The binding threshold of a well with an algebraic tail in two dimensions

(a) A particle in two dimensions has H = −∇² + V with V = gP and P = −1/(1 + r²)² + 1/(1 + r²)⁴ (ħ²/2m = 1). Enclose the coupling g* > 0 above which it has a negative level with angular momentum ℓ = 1.
(b) As in (a), with ℓ = 2.
(c) As in (a), with ℓ = 3.

Bounds are rounded outwards (lower ones down, upper ones up). Gaps and percentages come from the rounded numbers as printed.

(a) Writing ψ = re^(iθ)f(r) makes f a radial function in 4 dimensions, with ∇²f = f″ + 3f′/r and weight r³. Put y = 1/(1 + r²) ∈ (0, 1], so that y′ = −2ry², r² = 1/y − 1 and P = y⁴ − y². For real W(r), integrating ‖f′ + Wf‖² by parts gives H = A†A + U, with A = d/dr + W and U = V + div W − W², where div W = W′ + 3W/r. As A†A ≥ 0, H ≥ inf U, and a number lies under U if the difference can be written with no negative term. If U ≥ 0 at some g, nothing binds there or at any smaller g.

At g = 8, W = 2ry has
  div W = 4y + 4y² and W² = 4y − 4y²
  U = 8y⁴ ≥ 0
so g* ≥ 8.

At g = 10, W = r(2y − y²) has
  div W = 4y + 4y² − 4y³ and W² = 4y − 8y² + 5y³ − y⁴
  U = 2y² − 9y³ + 11y⁴ = 11y²(y − 9/22)² + 7y²/44 ≥ 0
so g* ≥ 10.

At g = 21/2, W = r(2y − 2y²/3 − y³) has
  div W = 4y + 4y² − 2y³/3 − 6y⁴ and W² = 4y − 20y²/3 − 8y³/9 + 44y⁴/9 − y⁵/3 − y⁶
  U = y²/6 + 2y³/9 − 7y⁴/18 + y⁵/3 + y⁶ = y³(y − 1/3)²(1 + y) + y³/9 + y⁴/6 + y²/6 ≥ 0
so g* ≥ 21/2.

Take f = (1 − 3y/4)φ with φ = y^(3/2). Averaging over the normalized φ², ⟨yⁿ⁺¹⟩/⟨yⁿ⟩ = (n + 1)/(n + 3), so ⟨y⟩ = 1/3, ⟨y²⟩ = 1/6, ⟨y³⟩ = 1/10, ⟨y⁴⟩ = 1/15, ⟨y⁵⟩ = 1/21 and ⟨y⁶⟩ = 1/28. Then
  kinetic = ⟨9y − 63y²/2 + 585y³/16 − 225y⁴/16⟩ = 3 − 21/4 + 117/32 − 15/16 = 15/32
  potential/g = ⟨−y² + 3y³/2 + 7y⁴/16 − 3y⁵/2 + 9y⁶/16⟩ = −1/6 + 3/20 + 7/240 − 1/14 + 9/448 = −87/2240
so it binds once g > (15/32)/(87/2240) = 350/29, and g* ≤ 350/29 < 12.07.

So 10.50 ≤ g* ≤ 12.07, a gap of 14% of g* itself. Numerically (uncertified) g* ≈ 10.925. On the same scale the lower bounds 8.00, 10.00 and 10.50 miss it by 27%, 8.5% and 3.9%, and the upper by 10%.

(b) Writing ψ = r²e^(2iθ)f(r) makes f a radial function in 6 dimensions, with ∇²f = f″ + 5f′/r and weight r⁵. For real W(r), integrating ‖f′ + Wf‖² by parts gives H = A†A + U, with A = d/dr + W and U = V + div W − W², where div W = W′ + 5W/r.

At g = 26, W = 3ry has
  div W = 12y + 6y² and W² = 9y − 9y²
  U = 3y − 11y² + 26y⁴ = y(y − 1/3)²(28/3 + 26y) + 8y(y − 23/48)² + 109y/864 ≥ 0
so g* ≥ 26.

At g = 29, W = r(4y − 2y²) has
  div W = 16y + 4y² − 8y³ and W² = 16y − 32y² + 20y³ − 4y⁴
  U = 7y² − 28y³ + 33y⁴ = 28y²(y − 1/2)² + 5y⁴ ≥ 0
so g* ≥ 29.

At g = 31, W = r(4y − 3y²/2 − 2y³) has
  div W = 16y + 5y² − 6y³ − 12y⁴ and W² = 16y − 28y² − 7y³/4 + 79y⁴/4 − 2y⁵ − 4y⁶
  U = 2y² − 17y³/4 − 3y⁴/4 + 2y⁵ + 4y⁶ = y²(y − 1/2)²(5/4 + 6y + 4y²) + 3y²(y − 3/4)² ≥ 0
so g* ≥ 31.

Take f = (1 − y)φ with φ = y². Averaging over the normalized φ², ⟨yⁿ⁺¹⟩/⟨yⁿ⟩ = (n + 1)/(n + 4), so ⟨y⟩ = 1/4, ⟨y²⟩ = 1/10, ⟨y³⟩ = 1/20, ⟨y⁴⟩ = 1/35, ⟨y⁵⟩ = 1/56 and ⟨y⁶⟩ = 1/84. Then
  kinetic = ⟨16y − 64y² + 84y³ − 36y⁴⟩ = 4 − 32/5 + 21/5 − 36/35 = 27/35
  potential/g = ⟨−y² + 2y³ − 2y⁵ + y⁶⟩ = −1/10 + 1/10 − 1/28 + 1/84 = −1/42
so it binds once g > (27/35)/(1/42) = 162/5, and g* ≤ 162/5 = 32.4.

So 31.00 ≤ g* ≤ 32.40, a gap of 4.4% of g* itself. Numerically (uncertified) g* ≈ 31.723. On the same scale the lower bounds 26.00, 29.00 and 31.00 miss it by 18%, 8.6% and 2.3%, and the upper by 2.1%.

(c) Writing ψ = r³e^(3iθ)f(r) makes f a radial function in 8 dimensions, with ∇²f = f″ + 7f′/r and weight r⁷. For real W(r), integrating ‖f′ + Wf‖² by parts gives H = A†A + U, with A = d/dr + W and U = V + div W − W², where div W = W′ + 7W/r.

At g = 52, W = 5ry has
  div W = 30y + 10y² and W² = 25y − 25y²
  U = 5y − 17y² + 52y⁴ = y(y − 1/3)²(104/3 + 52y) + 31y/27 + y²/3 ≥ 0
so g* ≥ 52.

At g = 57, W = r(6y − 4y²) has
  div W = 36y − 4y² − 16y³ and W² = 36y − 84y² + 64y³ − 16y⁴
  U = 23y² − 80y³ + 73y⁴ = 73y²(y − 40/73)² + 79y²/73 ≥ 0
so g* ≥ 57.

At g = 61, W = r(6y − 2y² − 3y³) has
  div W = 36y + 4y² − 14y³ − 18y⁴ and W² = 36y − 60y² − 8y³ + 44y⁴ − 3y⁵ − 9y⁶
  U = 3y² − 6y³ − y⁴ + 3y⁵ + 9y⁶ = y²(y − 1/2)²(35/4 + 12y + 9y²) + y²(13/16 − y/4) ≥ 0
so g* ≥ 61.

Take f = (1 − y)φ with φ = y³. Averaging over the normalized φ², ⟨yⁿ⁺¹⟩/⟨yⁿ⟩ = (n + 2)/(n + 6), so ⟨y⟩ = 1/3, ⟨y²⟩ = 1/7, ⟨y³⟩ = 1/14, ⟨y⁴⟩ = 5/126, ⟨y⁵⟩ = 1/42 and ⟨y⁶⟩ = 1/66. Then
  kinetic = ⟨36y − 132y² + 160y³ − 64y⁴⟩ = 12 − 132/7 + 80/7 − 160/63 = 128/63
  potential/g = ⟨−y² + 2y³ − 2y⁵ + y⁶⟩ = −1/7 + 1/7 − 1/21 + 1/66 = −5/154
so it binds once g > (128/63)/(5/154) = 2816/45, and g* ≤ 2816/45 < 62.58.

So 61.00 ≤ g* ≤ 62.58, a gap of 2.5% of g* itself. Numerically (uncertified) g* ≈ 62.420. On the same scale the lower bounds 52.00, 57.00 and 61.00 miss it by 17%, 8.7% and 2.3%, and the upper by 0.26%.